Is FBeI linear or bent?

Let ρ be the departure of the F–Be–I angle of FBeI from 180°, in radians, and model the bend as motion in a whole plane with radius ρ. In cm⁻¹,

H = −2.98∇² + V, V = 5424ρ² + 617ρ⁴.

V was fitted to CCSD(T)/def2-TZVPP energies along a relaxed scan to ρ = 0.8 (rms error under 0.5 cm⁻¹), and K = 2.98 comes from the mass-weighted length of that path's inner part; the rounded numbers define H. Its levels E(n, ℓ) have n radial nodes and angular momentum ℓ. Bound γ = 1 − 4[E(0,1) − E(0,0)]/[E(1,0) − E(0,0)], which is −1 for a harmonic linear molecule and +1 for a rigidly bent one. All claims are about this model, not about experiment.

Bounds, including derived ones, are rounded outwards (lower ones down, upper ones up). Slacks come from the printed numbers.

V is lowest at 180°, with harmonic quantum 2√(2.98·5424) = 254.3. Put t = ρ². The uncertainty relation in sector ℓ is ⟨−∇²⟩⟨t⟩ ≥ (ℓ + 1)², so a line under V(t) gives a bound. V exceeds its tangent at t = b by 617(t − b)². For ℓ = 0, b = 0.02 gives −0.247 + 2√(2.98·5448.68), so E(0,0) ≥ 254.60. For ℓ = 1, b = 0.05 gives −1.543 + 4√(2.98·5485.7), so E(0,1) ≥ 509.88. For ℓ = 2, b = 0.07 gives −3.023 + 6√(2.98·5510.38), so E(0,2) ≥ 765.84.

From above, the radial function ρ^p exp(−kt) has ⟨tʲ⟩ = (p + 1)…(p + j)/(2k)ʲ and kinetic energy 2Kk(1 + ℓ²/p), or 2Kk at ℓ = 0. For ℓ = 0, p = 0 and k = 21.4 give kinetic energy 127.54400 and ⟨V⟩ = 126.72897 + 0.67364, so E(0,0) ≤ 254.9467. For ℓ = 1, p = 1 and k = 21.5 give kinetic energy 256.28000 and ⟨V⟩ = 252.27907 + 2.00216, so E(0,1) ≤ 510.5613. For ℓ = 2, p = 2 and k = 21.6 give kinetic energy 386.20800 and ⟨V⟩ = 376.66667 + 3.96734, so E(0,2) ≤ 766.8421.

Barta's bound, the least local energy Hψ/ψ of a nodeless radial function, can follow the shape of V. The function exp(−22.6413t)(1 + 0.965t)^1.3 has local energy

(254.931 + 492.726t + 196.757t² + 551.495t³ + 574.566t⁴)/(1 + 0.965t)²,

which dips to 254.9307 at t = 0 and 254.9302 at t = 0.035. The table gives its minimum, checked by Sturm's theorem, and each bound's slack, which is its distance to the opposite bound in the last row of the final table, relative to the zero-point energy 254.9.

ℓ | Barta's function | bound | slack | slack of the tangent | slack from above
0 | exp(−22.6413t)(1 + 0.965t)^1.3 | 254.930 | 0.0061% | 0.14% | 0.00042%
1 | ρ exp(−23.7642t)(1 + 0.522t)^4.5 | 510.537 | 0.0090% | 0.27% | 0.00054%
2 | ρ² exp(−24.3173t)(1 + 0.429t)^6.7 | 766.801 | 0.014% | 0.39% | 0.0017%

E(1,0) has a node, so Barta's bound does not reach it. Write V = −5.805353 + 5543.698ρ² + 617(ρ² − 0.097)², and replace the square of R = ρ² − 0.097 by RPR ≤ R², where P projects on N states of the oscillator in front, as Bazley and Fox do. That lowers every level and leaves a finite matrix. With Ritz values from above, in N + 1 states:

N | E(0,0) | E(0,1) | E(0,2) | E(1,0) | γ | time
1 | [254.61, 254.95] | [509.89, 510.57] | [765.84, 766.85] | [765.7, 767.6] | [−1.005, −0.987] | 10 ms
2 | [254.94561, 254.94563] | [510.55993, 510.55994] | [766.83777, 766.83780] | [766.1, 767.6] | [−1.0003, −0.9944] | 10 ms
3 | [254.94562, 254.94563] | [510.55993, 510.55994] | [766.83778, 766.83780] | [767.50389, 767.50392] | [−0.994812, −0.994811] | 10 ms

So in this model FBeI is close to the linear limit. E(1,0) − E(0,2), which is zero for an oscillator, lies in [0.66609, 0.66614]; first order in 617ρ⁴ gives 2·617·2.98/5424 = 0.678.

Gaps and ratios use the printed bounds unless stated. Intermediate decimals and uncertified values are each rounded from full precision. The verdict uses the row N = 3.